# A lower bound from separate bonds, with squares for the couplings between them: one C–H σ bond and one C–N σ bond of diazirine with its C–H5 bond stretched to 1.20 Å

Diazirine (CH₂N₂, SMILES C1N=N1, with its heavy atoms numbered from the left), with its C–H5 bond stretched from 1.08 to 1.20 Å. Bond lengths in Å: C–N3 1.44. We keep 4 electrons in 4 atom-centred combinations of RHF/6-31G orbitals, and freeze the other 18. They are 1 = sp(C→N3), 2 = sp(N3→C), 3 = sp(C→H5), 4 = s(H5). Only the Coulomb integrals (pp|qq) and the larger exchange integrals (pq|pq) are kept, and the mean field of the others is included in h.

H = Σ h_pq E_pq + ½ Σ (pq|rs) (E_pq E_rs − δ_qr E_ps), where E_pq = a†_p↑ a_q↑ + a†_p↓ a_q↓. It is defined by these rounded integrals, in millihartree, with h_pq = h_qp and (pq|rs) = (qp|rs) = (rs|pq). Any others are zero.
h11 = −1958, h22 = −1769, h33 = −1971, h44 = −1482, h12 = −390, h13 = −60, h14 = −15, h23 = −38, h24 = −38, h34 = −352
(11|11) = 745, (11|22) = 469, (11|33) = 634, (11|44) = 356, (22|22) = 888, (22|33) = 358, (22|44) = 244, (33|33) = 797, (33|44) = 469, (44|44) = 780
(13|13) = 68

Proved bounds are rounded outwards, the gaps between them come from the printed numbers, and a number after “at most” is rounded up. Means, estimates and other approximate numbers below are rounded one at a time, so a list of them can miss its exact total in the last digit, and one that shows as zero may just be small. The bounds and gains that are used to compare choices come from unrounded coefficients, so a proof with rounded ones can differ from them. Choices that are combined are tuned again together, so their gains do not simply add.

The aim is to bound the lowest energy E of 4 electrons from below, while solving nothing larger than two orbitals. Write E12 for E_pq with p = 1 and q = 2, n1 = E11, T12 = E12 + E21, d1 = n1 (n1 − 1)/2 for double occupation, and |X|² = X†X.

An exchange integral K = (pq|pq) contributes −½ K n_p n_q − 2K S_p·S_q + K P_pq to H, where S_p is the spin in orbital p and P_pq = (E_pq² + E_qp²)/2 moves a pair. Between fragments, count its first term as part of the Coulomb repulsion.

## Choosing the fragments

Keep together pairs of orbitals that form bonds in the Hartree–Fock state, and give each fragment the number of electrons that it has there, rounded:
A: orbitals 1 and 2, joined by h12 = −390, with two electrons
B: orbitals 3 and 4, joined by h34 = −352, with two electrons
Solving each bond in the mean field of the rest gives occupations near m = (0.9, 1.1, 1.1, 0.9). The potential that these put on each orbital from the other fragments is (980.4, 613.4, 933.8, 588.8). Measure each fragment's excess of electrons Q, and each bond's dipole D, from them:
QA = n1 + n2 − 2, QB = n3 + n4 − 2
DA = (n1 − n2)/2 + 0.1, DB = (n3 − n4)/2 − 0.1

Then, with the mean field's double counting as the constant,
H = −1557.1 + HA + HB + W − 60 T13 − 15 T14 − 38 T23 − 38 T24 − 136 S1·S3 + 68 P13
HA = −977.6 n1 − 1155.6 n2 + 745 d1 + 888 d2 + 469 n1 n2 − 390 T12
HB = −1037.2 n3 − 893.2 n4 + 797 d3 + 780 d4 + 469 n3 n4 − 352 T34
W = 389.5 QA QB + 179 QA DB + 177 QB DA + 130 DA DB

## A trial state

Each bond's lowest singlet comes from a 3 × 3 matrix. With the electrons created in the order of their orbitals, up before down, the fragments' states are close to
φA = 36|20⟩ + 50|↑↓⟩ − 50|↓↑⟩ + 45|02⟩, with ⟨HA⟩ ≈ −2294.1 and ⟨DA²⟩ ≈ 0.39
φB = 47|20⟩ + 50|↑↓⟩ − 50|↓↑⟩ + 34|02⟩, with ⟨HB⟩ ≈ −2031.6 and ⟨DB²⟩ ≈ 0.39
From the unrounded means, their product Φ has an energy of about −5882.8. Mixing in a little of what the couplings do to it, in amounts that are tuned numerically with the whole of H, gives
ψ = (1 − 0.07 DA DB + 0.02 E13 + 0.03 E31 + 0.02 E32 + 0.01 E42) Φ
and summing exactly over its determinants shows that E ≤ −5884.8.

## A first bound

Each T lies between −2 and 2, so the hops between fragments contribute at least −302. Each P_pq − 2 S_p·S_q is at least −1, as its two parts act on different occupations, so the exchange contributes at least −68. W has only cross terms, and since 2xy ≥ −x² − y², it becomes a sum of squares once enough of each Q² and D² is added. What is added is subtracted from that fragment's Hamiltonian. The amounts are tuned numerically. A Q² costs nothing so long as the fragment still prefers its own number of electrons, but a D² costs its mean value, so the tuning keeps those small.

Completing squares exactly, with the last Q eliminated, confirms that
W + 463 QA² + 441 QB² + 96 DA² + 97 DB² ≥ 0.
Subtract from each fragment's Hamiltonian all the terms that were added for it to complete squares, and also μQ, with μ = −146, which changes nothing as the Q add up to zero. Its lowest levels with each number of electrons, rounded down, are then these.

| fragment | 0 | 1 | 2 | 3 | 4 |
| --- | --- | --- | --- | --- | --- |
| A | −2145.0 | −2098.6 | −2333.0 | −2177.4 | −2318.4 |
| B | −2057.0 | −1934.9 | −2070.8 | −1845.5 | −1880.8 |

Adding the lowest of each gives E ≥ −1557.1 − 302 − 68 − 2333 − 2070.8 = −6330.9.

The lower bound is at most 446.1 below the upper bound. Evaluating each nonnegative part in ψ shows where that slack lies.

| part | slack |
| --- | --- |
| the bound on the hops | 300.5 |
| the bound on the exchange | 68.0 |
| the quadratic form | 72.9 |
| fragment A, above its lowest level | 2.2 |
| fragment B, above its lowest level | 2.4 |
| rounding of the total and of the rows above | 0.1 |

## What to improve

The couplings lower the energy from Φ to ψ by only about 2.0, as they act at second order, while this bound pays for them at first order. The cure is to use squares whose large part gives zero on Φ.

For the hops, it may help to use each bond's bonding and antibonding orbitals, which are nearly full and nearly empty unless the bond is stretched. Name them after the bond, with a star for antibonding. Before normalizing, simple ones are
A = (1, 1) and A* = (1, −1) on orbitals 1 and 2, with ⟨nA*⟩ ≈ 0.03 in φA
B = (1, 1) and B* = (1, −1) on orbitals 3 and 4, with ⟨nB*⟩ ≈ 0.03 in φB
Between the normalized orbitals, the hops are
−75.5 T(A, B) − 22.5 T(A, B*) + 0.5 T(A*, B) − 22.5 T(A*, B*)

With the best coefficients, better squares would gain this much (computed, not proved).

| better squares for | gain |
| --- | --- |
| the hops as they stand | 167.9 |
| the hops in terms of bonding and antibonding orbitals | 289.2 |
| the exchange | 53.2 |
| the dipoles | 73.6 |

Combined with the exchange and the dipoles, the two ways of treating the hops would gain about 326.9 and 424.2 in all, when tuned together. Treat the hops in terms of bonding and antibonding orbitals, the exchange and the dipoles.

Besides rounding, two things can make a proof fall short: its tuning leaves safety margins, and it doesn't split a coupling between two fragments if either unrounded part would be under a fifth of it.

## Squares for the hops that Pauli's principle blocks

A hop τ T between two nearly full orbitals p and q can hardly act. Summing over spin, |α a_p† − τ a_q†|²/α = τ T_pq + α (2 − n_p) + (τ²/α)(2 − n_q), in which both new terms nearly vanish on Φ. Between two nearly empty orbitals, use |α a_p + τ a_q|²/α in the same way. With α tuned, and rounding up,
−75.5 T(A, B) + 82.6(2 − nA) + 69.1(2 − nB) ≥ 0
−22.5 T(A*, B*) + 24.5 nA* + 20.7 nB* ≥ 0

## Squares for the charge transfer

Let [Q > 0] and [Q < 0] project on too many and too few electrons in the fragment of orbital p. Removing an electron from p either starts from Q > 0 or ends at Q < 0, so, summing over spin,
|α a_p [Q > 0] + τ a_q|²/α + |α′ a_p† [Q < 0] − τ a_q†|²/α′ = τ T_pq + α n_p [Q > 0] + (τ²/α) n_q + α′ (2 − n_p) [Q < 0] + (τ²/α′)(2 − n_q).
The terms with α and α′ act only on ionized fragments, whose levels have room to come down. A hop's coefficient can be split into a part τ for each of its ends, to use the room in both fragments. With tuned values, and rounding up,
−14 T(A, B*) + 38 nA [QA > 0] + 5.2 nB* + 241(2 − nA) [QA < 0] + 0.9(2 − nB*) ≥ 0
−8.5 T(A, B*) + 138 nB* [QB > 0] + 0.6 nA + 27(2 − nB*) [QB < 0] + 2.7(2 − nA) ≥ 0
0.5 T(A*, B) + 1.5 nB [QB > 0] + 0.2 nA* + 9.7(2 − nB) [QB < 0] + 0.1(2 − nA*) ≥ 0

## Squares for the exchange

The spin S_p of one orbital in a bond turns the bond's singlet into its triplet. So does the anti-Hermitian spin current S_pq − S_qp, where S_pq = ½ a_p† σ a_q with σ the Pauli matrices. A combination Y of the two annihilates the singlet if, apart from its sign, the current's coefficient is the covalent amplitude divided by the sum of the ionic ones. Rounding that gives
Y1 = S1 − 0.62(S12 − S21)
Y3 = S3 − 0.62(S34 − S43)

For a spin S_r in another fragment, summing over components, |α Y_p + ½ τ S_r|²/α = τ S_p·S_r + α |Y_p|² + (τ²/4α) S_r², and α can grow until an excited level of p's fragment comes down to its ground state. With tuned values, and rounding up,
−60 S1·S3 + 233|Y1|² + 3.9 S3² ≥ 0
−76 S1·S3 + 299|Y3|² + 4.9 S1² ≥ 0

Removing a pair from orbital p, with b_p = a_p↓ a_p↑, either starts from Q > 0 in its fragment or ends at Q < −1. With brackets for the projectors on these, and e_p = 1 − n_p + d_p for an empty orbital, the squares |α b_p [Q > 0] + τ b_q|²/α + |α′ b_p† [Q < −1] + τ b_q†|²/α′ give, after rounding up,
35 P13 + 288 d1 [QA > 0] + 4.3 d3 + 320 e1 [QA < −1] + 3.9 e3 ≥ 0
33 P13 + 185 d3 [QB > 0] + 5.9 d1 + 395 e3 [QB < −1] + 2.8 e1 ≥ 0

## Squares for the dispersion

Give half of each product of two dipoles to each of its bonds. The terms of W with a dipole are then Σ D V, where the fields are
VA = 177 QB + 65 DB
VB = 179 QA + 65 DA
D doesn't vanish on a bond's state φ, but the anti-Hermitian current E_pq − E_qp excites φ in nearly the same way. So R = D + y (E_pq − E_qp) nearly annihilates it, when y minimizes the length of Rφ:
RA = DA − 0.4(E12 − E21), with ⟨|RA|²⟩ ≈ 0.001 in φA
RB = DB − 0.4(E34 − E43), with ⟨|RB|²⟩ ≈ 0.001 in φB
The current drops out of the cross term of the square w |R + V/2w|² = w |R|² + D V + V²/4w, because it commutes with V. That replaces D V by −V²/4w, a polarization energy, and subtracts w |R|² from the bond's Hamiltonian. So w can grow until that brings one of the bond's other levels down to φ. Tuning all the coefficients together gives w = 326 for A and w = 252 for B. What is left of W is its terms with two Q, which we call W′.

## The improved bound

Completing squares exactly, with the last Q eliminated, confirms that
W′ − VA²/1304 − VB²/1008 + 264 QA² + 290 QB² + 7 DA² + 5 DB² ≥ 0.
Subtract from each fragment's Hamiltonian all the terms that were added for it to complete squares, and also μQ, with μ = −126, which changes nothing as the Q add up to zero. Its lowest levels with each number of electrons, rounded down, are then these.

| fragment | 0 | 1 | 2 | 3 | 4 |
| --- | --- | --- | --- | --- | --- |
| A | −2287.0 | −2295.5 | −2306.2 | −2300.1 | −1985.3 |
| B | −2026.9 | −2037.4 | −2043.4 | −2037.0 | −1838.5 |

Adding the lowest of each gives E ≥ −1557.1 − 2306.2 − 2043.4 = −5906.7.

The lower bound is at most 21.9 below the upper bound. Evaluating each nonnegative part in ψ shows where that slack lies.

| part | slack |
| --- | --- |
| the squares for T(A, B) | 4.6 |
| the squares for T(A, B*) | 1.9 |
| the squares for T(A*, B) | 0.2 |
| the squares for T(A*, B*) | 1.4 |
| the squares for S1·S3 | 4.0 |
| the squares for P13 | 3.4 |
| the square with RA | 0.5 |
| the square with RB | 1.0 |
| the quadratic form | 1.9 |
| fragment A, above its lowest level | 1.3 |
| fragment B, above its lowest level | 1.6 |
| rounding of the total and of the rows above | 0.1 |

## Result

So −5906.7 ≤ E ≤ −5884.8 is proved for this Hamiltonian. The window is 21.9 millihartree wide. Diagonalizing in floating point gives E ≈ −5886.2, which isn't part of the proof.

# The same method for 4 electrons in 6 orbitals of the molecule [CH3][CaH]

The molecule CH₄Ca (SMILES [CH3][CaH]). Its heavy atoms lie in the xy plane. Bond lengths in Å: C–Ca 2.31; C–H4 1.10. We keep 4 electrons in 6 atom-centred combinations of RHF/def2-SVP orbitals, and freeze the other 26. They are 1 = sp(C→H4), 2 = s(H4), 3 = sp(C→Ca), 4 = sp(Ca→C), 5 = p(Ca), 6 = p′(Ca). Only the Coulomb integrals (pp|qq) and the larger exchange integrals (pq|pq) are kept, and the mean field of the others is included in h. Off-diagonal elements of h that are smaller than 20 millihartree are dropped.

H = Σ h_pq E_pq + ½ Σ (pq|rs) (E_pq E_rs − δ_qr E_ps), where E_pq = a†_p↑ a_q↑ + a†_p↓ a_q↓. It is defined by these rounded integrals, in units of 5 millihartree, with h_pq = h_qp and (pq|rs) = (qp|rs) = (rs|pq). Any others are zero.
h11 = −362, h22 = −286, h33 = −343, h44 = −154, h55 = −120, h66 = −126, h12 = −79, h13 = −15, h16 = −6, h24 = −19, h25 = −10, h26 = −6, h34 = −24, h35 = −4, h45 = 9
(11|11) = 155, (11|22) = 98, (11|33) = 108, (11|44) = 47, (11|55) = 34, (11|66) = 36, (22|22) = 162, (22|33) = 68, (22|44) = 39, (22|55) = 32, (22|66) = 33, (33|33) = 118, (33|44) = 53, (33|55) = 38, (33|66) = 40, (44|44) = 52, (44|55) = 42, (44|66) = 43, (55|55) = 49, (55|66) = 42, (66|66) = 48
(13|13) = 10, (46|46) = 6

The aim is to bound the lowest energy E of 4 electrons from below, while solving nothing larger than two orbitals.

## Choosing the fragments

Keep together pairs of orbitals that form bonds in the Hartree–Fock state, and give each fragment the number of electrons that it has there, rounded:
A: orbitals 1 and 2, joined by h12 = −79, with two electrons
B: orbitals 3 and 4, joined by h34 = −24, with two electrons
C: orbital 5, with no electrons
F: orbital 6, with no electrons
Solving each bond in the mean field of the rest gives occupations near m = (1.1, 0.9, 1.7, 0.3, 0, 0). The potential that these put on each orbital from the other fragments is (189.2, 127.3, 174.5, 86.8, 143.4, 149.3). Measure each fragment's excess of electrons Q, and each bond's dipole D, from them:
QA = n1 + n2 − 2, QB = n3 + n4 − 2, QC = n5, QF = n6
DA = (n1 − n2)/2 − 0.1, DB = (n3 − n4)/2 − 0.7

Then, with the mean field's double counting as the constant,
H = −322.69 + HA + HB + HC + HF + W − 15 T13 − 6 T16 − 19 T24 − 10 T25 − 6 T26 − 4 T35 + 9 T45 − 20 S1·S3 + 10 P13 − 12 S4·S6 + 6 P46
HA = −172.8 n1 − 158.7 n2 + 155 d1 + 162 d2 + 98 n1 n2 − 79 T12
HB = −168.5 n3 − 67.2 n4 + 118 d3 + 52 d4 + 53 n3 n4 − 24 T34
HC = 23.4 n5 + 49 d5
HF = 23.3 n6 + 48 d6
W = 64.25 QA QB + 33 QA QC + 34.5 QA QF + 42.5 QA DB + 40 QB QC + 40 QB QF + 21.5 QB DA + 42 QC QF + 2 QC DA − 4 QC DB + 3 QF DA + 27 DA DB

## A trial state

Each bond's lowest singlet comes from a 3 × 3 matrix. With the electrons created in the order of their orbitals, up before down, the fragments' states are close to
φA = 46|20⟩ + 50|↑↓⟩ − 50|↓↑⟩ + 38|02⟩, with ⟨HA⟩ ≈ −364.77 and ⟨DA²⟩ ≈ 0.41
φB = 50|20⟩ + 23|↑↓⟩ − 23|↓↑⟩ + 7|02⟩, with ⟨HB⟩ ≈ −241.39 and ⟨DB²⟩ ≈ 0.25
φC = |0⟩, with ⟨HC⟩ ≈ 0.00
φF = |0⟩, with ⟨HF⟩ ≈ 0.00
From the unrounded means, their product Φ has an energy of about −928.83. Mixing in a little of what the couplings do to it, in amounts that are tuned numerically with the whole of H, gives
ψ = (1 − 0.08 DA DB + 0.05 E13 + 0.02 E41 + 0.04 E42 + 0.03 E51 + 0.05 E52 + 0.05 E61 + 0.05 E62) Φ
and summing exactly over its determinants shows that E ≤ −932.04.

## A first bound

Each T lies between −2 and 2, so the hops between fragments contribute at least −138. Each P_pq − 2 S_p·S_q is at least −1, as its two parts act on different occupations, so the exchange contributes at least −16.

Completing squares exactly, with the last Q eliminated, confirms that
W + 81.2 QA² + 47.2 QB² + 16.9 QC² + 34.1 QF² + 18.7 DA² + 24.7 DB² ≥ 0.
Subtract from each fragment's Hamiltonian all the terms that were added for it to complete squares, and also μQ, with μ = −22, which changes nothing as the Q add up to zero. Its lowest levels with each number of electrons, rounded down, are then these.

| fragment | 0 | 1 | 2 | 3 | 4 |
| --- | --- | --- | --- | --- | --- |
| A | −368.99 | −352.99 | −372.63 | −286.29 | −234.99 |
| B | −244.91 | −246.43 | −248.77 | −230.04 | −246.31 |
| C | 0.00 | 28.50 | 72.20 | none | none |
| F | 0.00 | 11.20 | 2.20 | none | none |

Adding the lowest of each gives E ≥ −322.69 − 138 − 16 − 372.63 − 248.77 = −1098.09.

The lower bound is at most 166.05 below the upper bound.

| part | slack |
| --- | --- |
| the bound on the hops | 132.71 |
| the bound on the exchange | 16.00 |
| the quadratic form | 14.77 |
| fragment A, above its lowest level | 0.84 |
| fragment B, above its lowest level | 1.44 |
| fragment C, above its lowest level | 0.17 |
| fragment F, above its lowest level | 0.11 |
| rounding of the total and of the rows above | 0.01 |

## What to improve

The couplings lower the energy from Φ to ψ by only about 3.21, as they act at second order, while this bound pays for them at first order.

For the hops, it may help to use each bond's bonding and antibonding orbitals, which are nearly full and nearly empty unless the bond is stretched. Before normalizing, simple ones are
A = (1, 1) and A* = (1, −1) on orbitals 1 and 2, with ⟨nA*⟩ ≈ 0.02 in φA
B = (2, 1) and B* = (1, −2) on orbitals 3 and 4, with ⟨nB*⟩ ≈ 0.01 in φB
Between the normalized orbitals, the hops are
−(49/√10) T(A, B) + (23/√10) T(A, B*) − (11/√10) T(A*, B) − (53/√10) T(A*, B*) − (10/√2) T(A, 5) + (10/√2) T(A*, 5) − (12/√2) T(A, 6) + (1/√5) T(B, 5) − (22/√5) T(B*, 5)

With the best coefficients, better squares would gain this much (computed, not proved).

| better squares for | gain |
| --- | --- |
| the hops as they stand | 66.37 |
| the hops in terms of bonding and antibonding orbitals | 108.51 |
| the exchange | 14.13 |
| the dipoles | 13.56 |

Combined with the exchange and the dipoles, the two ways of treating the hops would gain about 93.49 and 128.79 in all, when tuned together. Treat the hops in terms of bonding and antibonding orbitals, the exchange and the dipoles.

## Squares for the hops that Pauli's principle blocks

With α tuned, and rounding up,
−(49/√10) T(A, B) + 21.3(2 − nA) + 11.28(2 − nB) ≥ 0
−(53/√10) T(A*, B*) + 31 nA* + 9.07 nB* ≥ 0
(10/√2) T(A*, 5) + 13.2 nA* + 3.79 n5 ≥ 0
−(22/√5) T(B*, 5) + 9.94 nB* + 9.74 n5 ≥ 0

## Squares for the charge transfer

With tuned values, and rounding up,
(23/√10) T(A, B*) + 18 nA [QA > 0] + 2.94 nB* + 13.6(2 − nA) [QA < 0] + 3.89(2 − nB*) ≥ 0
−(11/√10) T(A*, B) + 17 nA* [QA > 0] + 0.72 nB + 3.9(2 − nA*) [QA < 0] + 3.11(2 − nB) ≥ 0
−(10/√2) T(A, 5) + 12.3 n5 [QC > 0] + 4.07 nA ≥ 0
−(12/√2) T(A, 6) + 18.3 n6 [QF > 0] + 3.94 nA ≥ 0
(1/√5) T(B, 5) + 0.65 n5 [QC > 0] + 0.31 nB ≥ 0

## Squares for the exchange

The spin S_p of one orbital in a bond turns the bond's singlet into its triplet. So does the anti-Hermitian spin current S_pq − S_qp, where S_pq = ½ a_p† σ a_q with σ the Pauli matrices. A combination Y of the two annihilates the singlet if, apart from its sign, the current's coefficient is the covalent amplitude divided by the sum of the ionic ones. Rounding that gives
Y1 = S1 − 0.6(S12 − S21)

The spin of a filled or empty orbital gives zero on Φ as it is, so there Y_p = S_p. With tuned values, and rounding up,
−20 S1·S3 + 17.7|Y1|² + 5.65 S3² ≥ 0
−12 S4·S6 + 5.62 S6² + 6.41 S4² ≥ 0

Removing a pair from orbital p, with b_p = a_p↓ a_p↑, either starts from Q > 0 in its fragment or ends at Q < −1. With brackets for the projectors on these, and e_p = 1 − n_p + d_p for an empty orbital, the squares |α b_p [Q > 0] + τ b_q|²/α + |α′ b_p† [Q < −1] + τ b_q†|²/α′ give
10 P13 + 14.7 d1 [QA > 0] + 6.81 d3 + 25.7 e1 [QA < −1] + 3.9 e3 ≥ 0
6 P46 + 8.33 d6 [QF > 0] + 4.33 d4 ≥ 0

## Squares for the dispersion

The terms of W with a dipole are then Σ D V, where the fields are
VA = 21.5 QB + 2 QC + 3 QF + 13.5 DB
VB = 42.5 QA − 4 QC + 13.5 DA
D doesn't vanish on a bond's state φ, but the anti-Hermitian current E_pq − E_qp excites φ in nearly the same way. So R = D + y (E_pq − E_qp) nearly annihilates it, when y minimizes the length of Rφ:
RA = DA − 0.42(E12 − E21), with ⟨|RA|²⟩ ≈ 0.001 in φA
RB = DB − 0.33(E34 − E43), with ⟨|RB|²⟩ ≈ 0.005 in φB
Tuning all the coefficients together gives w = 68.9 for A and w = 27.5 for B.

## The improved bound

Completing squares exactly, with the last Q eliminated, confirms that
W′ − VA²/275.6 − VB²/110 + 58.2 QA² + 31.3 QB² + 19.4 QC² + 23.3 QF² + 8.9 DA² + 2.2 DB² ≥ 0.
Subtract from each fragment's Hamiltonian all the terms that were added for it to complete squares, and also μQ, with μ = −23, which changes nothing as the Q add up to zero. Its lowest levels with each number of electrons, rounded down, are then these.

| fragment | 0 | 1 | 2 | 3 | 4 |
| --- | --- | --- | --- | --- | --- |
| A | −382.88 | −385.41 | −386.62 | −384.85 | −330.70 |
| B | −226.22 | −260.86 | −261.83 | −260.82 | −240.26 |
| C | 0.00 | 0.52 | 11.24 | none | none |
| F | 0.00 | 0.48 | 2.47 | none | none |

Adding the lowest of each gives E ≥ −322.69 − 386.62 − 261.83 = −971.14.

The lower bound is at most 39.10 below the upper bound.

| part | slack |
| --- | --- |
| the squares for T(A, B) | 0.89 |
| the squares for T(A, B*) | 7.02 |
| the squares for T(A*, B) | 1.24 |
| the squares for T(A*, B*) | 0.77 |
| the squares for T(A, 5) | 6.53 |
| the squares for T(A*, 5) | 0.36 |
| the squares for T(A, 6) | 5.58 |
| the squares for T(B, 5) | 0.62 |
| the squares for T(B*, 5) | 0.28 |
| the squares for S1·S3 | 1.34 |
| the squares for P13 | 4.78 |
| the squares for S4·S6 | 1.45 |
| the squares for P46 | 0.06 |
| the square with RA | 0.09 |
| the square with RB | 1.04 |
| the quadratic form | 3.80 |
| fragment A, above its lowest level | 1.10 |
| fragment B, above its lowest level | 2.15 |
| fragment C, above its lowest level | 0.00 |
| fragment F, above its lowest level | 0.00 |

## Result

So −971.14 ≤ E ≤ −932.04 is proved for this Hamiltonian. The window is 39.10 wide (about 196 millihartree). Diagonalizing in floating point gives E ≈ −932.54, which isn't part of the proof.